Fermions at fillings 3/8, 4/9 and 3/4 of the lowest Landau level, with V₁ = 1, V₃ = 0.1, V₅ = 1 and V₇ = 0.1

Spin-polarized fermions on the infinite plane are confined to the lowest Landau level, with ν particles per flux quantum. A pair with relative angular momentum m costs Vₘ, with V₁ = 1, V₃ = 0.1, V₅ = 1 and V₇ = 0.1, and all others zero. We bound e, the least energy per particle, in this projected model.

Bounds are rounded outwards: lower ones down, and upper ones (the trial states' energies) up. Gaps and percentages come from the printed numbers.

The guiding centres Rⱼ have a structure factor s = ⟨|Σⱼ exp(ik·Rⱼ)|²⟩/N ≥ 0, averaged over angles and without the mean density's peak. Write x = k² and [f] = ∫s f exp(−x/2) dx. A particle has on average aₘ = 2ν − 2(−1)ᵐ + [Lₘ] ≥ 0 partners of relative angular momentum m, with Laguerre's Lₘ(x). The statistics make aₘ = 0 for even m. Pairs of holes can't be negative in number either, so aₘ ≥ 8 − 4/ν for odd m. With U = L₁ + 0.1L₃ + L₅ + 0.1L₇ = 11/5 − 7x + (31/5)x² − (34/15)x³ + (17/48)x⁴ − (31/1200)x⁵ + (7/7200)x⁶ − (1/50400)x⁷, e = ½ΣVₘaₘ = 2.2ν + 2.2 + [U]/2. Since s ≥ 0, any W ≤ U has [W] ≤ [U]. A certificate is a W whose moment the constraints bound from below. Interval arithmetic proves each inequality for all x > 0.

Those are the pair constraints. For three-fermion operators O, ⟨O†O + OO†⟩ ≥ 0 gives matrix conditions on the same unknowns. T2 is for a pair with odd m and a hole with angular momentum j about it, up to some m + j. Its diagonal is aₘ/4 + [ψ] ≥ 1, where ψ = 2(i!/(i + l)!) xˡ Lᵢ⁽ˡ⁾(x)² exp(−x/2), i = min(m, j) and l = |m − j|. T1 is for three particles, up to some total angular momentum, and starts with 3a₁ + a₃ ≥ 16 − 16/(3ν).

ν = 3/8.
W = −0.297L₀ + 0.798L₁ − 0.155L₂ − 0.07L₄ + 0.953L₅ − 0.032L₆ + 0.082L₇ − 0.007L₈ + 0.001L₁₀ + 0.001L₁₁ = 1.274 − 5.32x + 10.101x²/2 − 11.373x³/6 + 7.135x⁴/24 − 2.805x⁵/120 + 1.018x⁶/720 − 0.476x⁷/5040 + 0.203x⁸/40320 − 0.065x⁹/362880 + 0.012x¹⁰/3628800 − 0.001x¹¹/39916800 ≤ U

x | 0.5 | 1 | 1.7 | 4.6 | 7 | 11.9 | 15
U | −0.012 | −0.537 | −0.304 | −5.720 | −6.253 | 5.064 | −361
W | −0.342 | −0.616 | −0.305 | −5.725 | −6.470 | 4.897 | −364

So [W] = −4.788 − 2.548ν + 0.798a₁ + 0.953a₅ + 0.082a₇ + 0.001a₁₁, and e ≥ 3.025 − 2.87175 = 0.15325.

ν = 4/9. Use T2 for m = 5 and j = 1, with ψ = (1/60)x⁴(5 − x)² exp(−x/2). The optimum with pair constraints alone violates it, with a₅/4 + [ψ] = 0.502.
W = −2.6L₀ − 1.38L₂ − 0.71L₄ + 0.32L₅ − 0.29L₆ + 0.1L₇ + 1.28ψ = −4.56 + 5.04x − 4.69x²/2 + 1.94x³/6 + 0.04x⁴/24 − 0.68x⁵/120 + 0.41x⁶/720 − 0.1x⁷/5040 + 1.28ψ ≤ U

x | 0.5 | 1 | 2.5 | 5.2 | 7 | 10 | 18.3
U | −0.012 | −0.537 | −0.430 | −7.348 | −6.253 | 17.68 | −2360
W | −2.565 | −1.338 | −0.433 | −7.359 | −7.678 | −8.359 | −2360

So [W] = −9.52 + 9.12ν + 0.1a₇ + 1.28(a₅/4 + [ψ] − 1), and e ≥ 143/45 − 41/15 = 4/9.

ν = 3/4.
W = −0.35L₀ + 0.79L₁ − 0.16L₂ − 0.07L₄ + 0.97L₅ − 0.02L₆ + 0.1L₇ = 1.26 − 5.62x + 10.92x²/2 − 12.52x³/6 + 7.98x⁴/24 − 2.95x⁵/120 + 0.68x⁶/720 − 0.1x⁷/5040 ≤ U

x | 0.5 | 1 | 1.9 | 4 | 6.6 | 10 | 15.5
U | −0.012 | −0.537 | −0.245 | −3.796 | −7.549 | 17.68 | −510
W | −0.426 | −0.678 | −0.253 | −3.917 | −7.620 | 17.09 | −514

So [W] = −1.85 + 0.79(a₁ − 8/3) + 0.97(a₅ − 8/3) + 0.1(a₇ − 8/3), and e ≥ 3.85 − 0.925 = 2.925.

Upper bounds come from Hartree–Fock states. Uniform occupation gives 2νΣVₘ, and each density wave adds its direct energy less its exchange. Laughlin's 1/p state has aₘ = 0 for m < p, so its energy is at most the largest that the constraints then allow. Four crystals that converged poorly are left out.

State | ν = 3/8 | ν = 4/9 | ν = 3/4
uniform occupation | 1.65 | 1.96 | 3.300
stripes | 1.09 (period 2.9) | 1.45 (period 2.9) | 3.112 (period 2.9)
triangular Wigner crystal | 1.46 | 1.62 | 3.206 (of holes)
triangular crystal of 3-particle bubbles | 1.26 | – | 3.202 (of holes)
triangular crystal of 4-particle bubbles | 1.37 | 1.67 | –
domains of Laughlin's 1/3 and 2/3 | 2.10 | 2.46 | –
triangular crystal of 2-particle bubbles | – | – | 3.161 (of holes)

Optimized lower bounds follow, first from the pair constraints up to a given m, and last with one group of them left out.

Constraints | ν = 3/8 | ν = 4/9 | ν = 3/4 | Time
m ≤ 7 | 0.12 | 0.21 | 2.933 | 0.04 s
m ≤ 11 | 0.15 | 0.22 | 2.947 | 0.06 s
m ≤ 15 | 0.15 | 0.22 | 2.949 | 0.1 s
m ≤ 19 | 0.15 | 0.22 | 2.949 | 0.1 s
pairs and T1 to 15 | 0.17 | 0.78 | 2.949 | 0.2 s
pairs and T2 to 4 | 0.15 | 0.22 | 2.949 | 0.08 s
pairs and T2 to 10 | 0.33 | 0.78 | 2.952 | 0.4 s
pairs and T1 to 15 and T2 to 16 | 0.45 | 0.92 | 2.955 | 1.6 s
m ≤ 19 without aₘ ≥ 0 | −0.43 | 0.11 | 2.949 | –
m ≤ 19 without hole pairs | – | – | 2.471 | –

With gaps relative to the best trial energy:
At ν = 3/8, 0.45 ≤ e ≤ 1.09 (59%); T1 and T2 close 32% of the gap that pairs leave.
At ν = 4/9, 0.92 ≤ e ≤ 1.45 (37%); T1 and T2 close 57% of the gap that pairs leave.
At ν = 3/4, 2.955 ≤ e ≤ 3.112 (5.0%); T1 and T2 close 3.7% of the gap that pairs leave.

The first amplitudes at the relaxations' optima are uncertified, and 0 means under 0.0005.

m | 1 | 3 | 5 | 7
ν = 3/8: aₘ with pair constraints | 0 | 3.20 | 0 | 0
with T1 and T2 | 0.37 | 2.50 | 0.14 | 1.34
in the best trial state | 0.85 | 1.97 | 0.99 | 1.41
ν = 4/9: aₘ with pair constraints | 0 | 4.49 | 0 | 0
with T1 and T2 | 0.81 | 2.79 | 0.63 | 1.26
in the best trial state | 1.15 | 2.24 | 1.34 | 1.68
ν = 3/4: aₘ with pair constraints | 2.67 | 3.00 | 2.67 | 2.67
with T1 and T2 | 2.67 | 3.11 | 2.67 | 2.67
in the best trial state | 2.81 | 3.13 | 2.80 | 2.98